From D towards DQG, one inequality at a time: HBeBH₂, (4e, 7o)

The model geometry is planar C2v, with these bond lengths in Å: Be–B 1.89; Be–H1 1.35; B–H2, B–H3 1.21. Angles: B–Be–H1 180°, H2–B–Be 123°. H is the Coulomb Hamiltonian of 4 electrons in the 7 natural orbitals of a ¹A₁ CASSCF/cc-pVDZ solution, with 4 inner orbitals (3 a₁, 1 b₂) kept full. This finite model is defined by its integrals in double precision, and its lower bounds say nothing about the continuum.

Orbitals (C2v labels; main atomic weights; outer means beyond the valence shells):
1 (a₁): σ(Be–H1); H1 1s 67%, Be 2s 27%
2 (a₁): σ(Be–B); B 2p 45%, B 2s 26%
3 (b₁): π(Be–B); B 2p 56%, Be 2p 24%, non-valence 20%
4 (a₁): σ*(Be–B, Be–H1); Be 2s 53%, H1 1s 24%
5 (a₁): σ*(Be–B, Be–H1); Be 2p 78%
6 (b₁), 7 (b₂): partly outer

The determinant Φ with occupations |2200000⟩ lies at −41.0005 hartree. E is H's lowest singlet eigenvalue, in millihartree (mEh) from there, and −E will be called the correlation energy. Starting from the D lower bound, how much does each short violated inequality of type Q or G buy?

Energy bounds are rounded outwards (lower ones down, upper ones up). The gaps and percentages that follow come from the printed numbers.

⟨H⟩ is linear in the one- and two-electron density matrices (the moments), so its minimum under conditions that every state obeys is a lower bound, here certified in interval arithmetic. The minimizing moments are called the optimum. With annihilators a, occupations n = a†a and their total N, ⟨B†B⟩ ≥ 0 for any linear combination B of monomials aa (D), a†a† (Q) or a†a (G). The moments are spin-invariant, and obey the sum rules ⟨X(N − 4)⟩ = ⟨XS_z⟩ = 0 for X = 1 or a†a.

Full CI (70 ¹A₁ functions) gives a state Ψ with the leading weights |2200000⟩ 0.959, |2020000⟩ 0.017, |0202000⟩ 0.0047, |0200002⟩ 0.0040, |0200020⟩ 0.0037, |2001100⟩ 0.0028 and occupations 1.966, 1.951, 0.036, 0.020, 0.010, 0.009, 0.008. Ψ proves E ≤ −47.198 and is numerically exact, so a lower bound's gap to that is its own slack. D gives E ≥ −699.3, a gap of 1382% of the correlation energy, and DQG gives E ≥ −47.932 (1.6%, in 0.1 s). Each step below finds a few monomials that expose a violation in the last optimum, imposes the condition on all their combinations (a small block of its matrix), and minimizes again. Progress is given as a share of the way from D to DQG. Moments are uncertified, and those of the D optimum include the occupations 1.921, 1.960, 0.002, 0.094, 0.022, 0.002, 0.000.

Step 1. The optimum violates Q on orbital 2 [σ(Be–B)]. For B = a†₂↑a†₂↓, B†B = (1−n₂↑)(1−n₂↓) = 1 − n₂↑ − n₂↓ + n₂↑n₂↓ has the mean 0.024 in Ψ, but −0.848 in that optimum. Then E ≥ −401.4, up by 297.9, and 46% of the way.

Step 2. The optimum violates Q on orbital 1 [σ(Be–H1)]. For B = a†₁↑a†₁↓, B†B = (1−n₁↑)(1−n₁↓) = 1 − n₁↑ − n₁↓ + n₁↑n₁↓ has the mean 0.016 in Ψ, but −0.651 in that optimum. Then E ≥ −349.5, up by 51.9, and 54% of the way.

Step 3. The optimum violates Q on orbitals 1 [σ(Be–H1)] and 2 [σ(Be–B)]. Take B₁ = a†₁↑a†₁↓ and B₂ = a†₂↑a†₂↓.
rounded mean of | Ψ | after step 2
B₁†B₁ = (1−n₁↑)(1−n₁↓) = 1 − n₁↑ − n₁↓ + n₁↑n₁↓ | 0.016 | 0.000
B₂†B₂ = (1−n₂↑)(1−n₂↓) = 1 − n₂↑ − n₂↓ + n₂↑n₂↓ | 0.024 | 0.000
B₁†B₂ = a₁↓a₁↑a†₂↑a†₂↓ = a†₂↑a†₂↓a₁↓a₁↑ | 0.002 | −0.908
In the last column B₁ has a mean square of about zero, which by Cauchy–Schwarz leaves no room for such a cross term. For B = B₁ + B₂, ⟨B†B⟩ = 0.000 + 0.000 − 2×0.908 = −1.816, against 0.044 in Ψ. Then E ≥ −287.7, up by 61.8, and 63% of the way.

Step 4. The optimum violates Q on orbitals 1 [σ(Be–H1)] and 2 [σ(Be–B)]. Take B₁ = a†₁↑a†₂↓ and B₂ = a†₂↑a†₂↓.
rounded mean of | Ψ | after step 3
B₁†B₁ = (1−n₁↑)(1−n₂↓) = 1 − n₁↑ − n₂↓ + n₁↑n₂↓ | 0.001 | 0.055
B₂†B₂ = (1−n₂↑)(1−n₂↓) = 1 − n₂↑ − n₂↓ + n₂↑n₂↓ | 0.024 | 0.000
B₁†B₂ = −(1 − n₂↓)a†₂↑a₁↑ | −0.002 | 0.481
In the last column B₂ has a mean square of about zero, which by Cauchy–Schwarz leaves no room for such a cross term. For B = B₁ − B₂, ⟨B†B⟩ = 0.055 + 0.000 − 2×0.481 = −0.907, against 0.029 in Ψ. Then E ≥ −158.2, up by 129.5, and 83% of the way.

Step 5. The optimum violates G on orbitals 1 [σ(Be–H1)], 2 [σ(Be–B)] and 4 [σ*(Be–B, Be–H1)]. Take B₁ = a†₁↑a₄↓ and B₂ = a†₁↑a₂↓.
rounded mean of | Ψ | after step 4
B₁†B₁ = (1−n₁↑)n₄↓ = n₄↓ − n₁↑n₄↓ | 0.006 | 0.022
B₂†B₂ = (1−n₁↑)n₂↓ = n₂↓ − n₁↑n₂↓ | 0.016 | −0.023
B₁†B₂ = (1 − n₁↑)a†₄↓a₂↓ | 0.000 | 0.118
The last column's −0.023 for B₂ is already impossible, and the cross term makes it worse. For B = B₁ − B₂, ⟨B†B⟩ = 0.022 − 0.023 − 2×0.118 = −0.237, against 0.022 in Ψ. Then E ≥ −135.6, up by 22.6, and 87% of the way.

Step 6. The optimum violates Q on orbitals 1 [σ(Be–H1)] and 4 [σ*(Be–B, Be–H1)]. Take B₁ = a†₁↑a†₄↓ and B₂ = a†₁↑a†₁↓.
rounded mean of | Ψ | after step 5
B₁†B₁ = (1−n₁↑)(1−n₄↓) = 1 − n₁↑ − n₄↓ + n₁↑n₄↓ | 0.011 | 0.032
B₂†B₂ = (1−n₁↑)(1−n₁↓) = 1 − n₁↑ − n₁↓ + n₁↑n₁↓ | 0.016 | 0.000
B₁†B₂ = −(1 − n₁↑)a†₁↓a₄↓ | 0.000 | −0.147
In the last column B₂ has a mean square of about zero, which by Cauchy–Schwarz leaves no room for such a cross term. For B = B₁ + B₂, ⟨B†B⟩ = 0.032 + 0.000 − 2×0.147 = −0.262, against 0.027 in Ψ. Then E ≥ −110.3, up by 25.3, and 90% of the way.

Step 7. The optimum violates G on orbitals 1 [σ(Be–H1)], 2 [σ(Be–B)] and 5 [σ*(Be–B, Be–H1)]. Take B₁ = a†₂↑a₅↓ and B₂ = a†₂↑a₁↓.
rounded mean of | Ψ | after step 6
B₁†B₁ = (1−n₂↑)n₅↓ = n₅↓ − n₂↑n₅↓ | 0.003 | 0.007
B₂†B₂ = n₁↓(1−n₂↑) = n₁↓ − n₁↓n₂↑ | 0.023 | −0.008
B₁†B₂ = (1 − n₂↑)a†₅↓a₁↓ | 0.000 | 0.044
The last column's −0.008 for B₂ is already impossible, and the cross term makes it worse. For B = B₁ − B₂, ⟨B†B⟩ = 0.007 − 0.008 − 2×0.044 = −0.089, against 0.026 in Ψ. Then E ≥ −106.4, up by 3.9, and 91% of the way.

Step 8. The optimum violates G on orbitals 1 [σ(Be–H1)], 2 [σ(Be–B)] and 4 [σ*(Be–B, Be–H1)]. Take B₁ = a†₁↑a₄↓ and B₂ = a†₂↑a₁↓.
rounded mean of | Ψ | after step 7
B₁†B₁ = (1−n₁↑)n₄↓ = n₄↓ − n₁↑n₄↓ | 0.006 | 0.033
B₂†B₂ = n₁↓(1−n₂↑) = n₁↓ − n₁↓n₂↑ | 0.023 | 0.013
B₁†B₂ = a†₄↓a₁↑a†₂↑a₁↓ = −a†₂↑a†₄↓a₁↓a₁↑ | 0.000 | 0.069
In the last column the cross term's size exceeds the Cauchy–Schwarz limit √(0.033×0.013) = 0.021. For B = B₁ − B₂, ⟨B†B⟩ = 0.033 + 0.013 − 2×0.069 = −0.092, against 0.029 in Ψ. Then E ≥ −105.7, up by 0.7, and 91% of the way.

Step 9. The optimum violates G on orbitals 1 [σ(Be–H1)] and 2 [σ(Be–B)]. Take B₁ = a†₂↑a₁↓ and B₂ = a†₂↑a₂↓.
rounded mean of | Ψ | after step 8
B₁†B₁ = n₁↓(1−n₂↑) = n₁↓ − n₁↓n₂↑ | 0.023 | 0.016
B₂†B₂ = (1−n₂↑)n₂↓ = n₂↓ − n₂↑n₂↓ | 0.001 | 0.006
B₁†B₂ = (1 − n₂↑)a†₁↓a₂↓ | 0.002 | −0.044
In the last column the cross term's size exceeds the Cauchy–Schwarz limit √(0.016×0.006) = 0.010. For B = B₁ + B₂, ⟨B†B⟩ = 0.016 + 0.006 − 2×0.044 = −0.066, against 0.028 in Ψ. Then E ≥ −101.8, up by 3.9, and 92% of the way.

Step 10. The optimum violates G on orbitals 1 [σ(Be–H1)] and 2 [σ(Be–B)]. Take B₁ = a†₂↑a₁↓ and B₂ = a†₁↑a₁↓.
rounded mean of | Ψ | after step 9
B₁†B₁ = n₁↓(1−n₂↑) = n₁↓ − n₁↓n₂↑ | 0.023 | 0.038
B₂†B₂ = (1−n₁↑)n₁↓ = n₁↓ − n₁↑n₁↓ | 0.001 | 0.037
B₁†B₂ = −n₁↓a†₁↑a₂↑ | −0.002 | 0.064
In the last column the cross term's size exceeds the Cauchy–Schwarz limit √(0.038×0.037) = 0.037. For B = B₁ − B₂, ⟨B†B⟩ = 0.038 + 0.037 − 2×0.064 = −0.053, against 0.028 in Ψ. Then E ≥ −99.7, up by 2.1, and 92% of the way.

Some later steps, taken in the same way:
step | type | the block's lowest eigenvalue | E ≥ | of the way | gap over −E
15 | Q | −0.024 | −92.7 | 93% | 96%
20 | Q | −0.013 | −86.1 | 94% | 82%
30 | G | −0.0036 | −78.7 | 95% | 67%
40 | G | −0.0021 | −76.4 | 96% | 62%

At step 10, withdrawing the block of step 1, 2, 3, 4, 5, 6, 7, 8, 9 or 10 would cost under 0.1, under 0.1, 11.8, under 0.1, 33.6, 33.1, 4.0, 2.6, 3.4 or 2.1 mEh. After step 40, the whole matrices still have an eigenvalue of −0.047 in Q and −0.054 in G.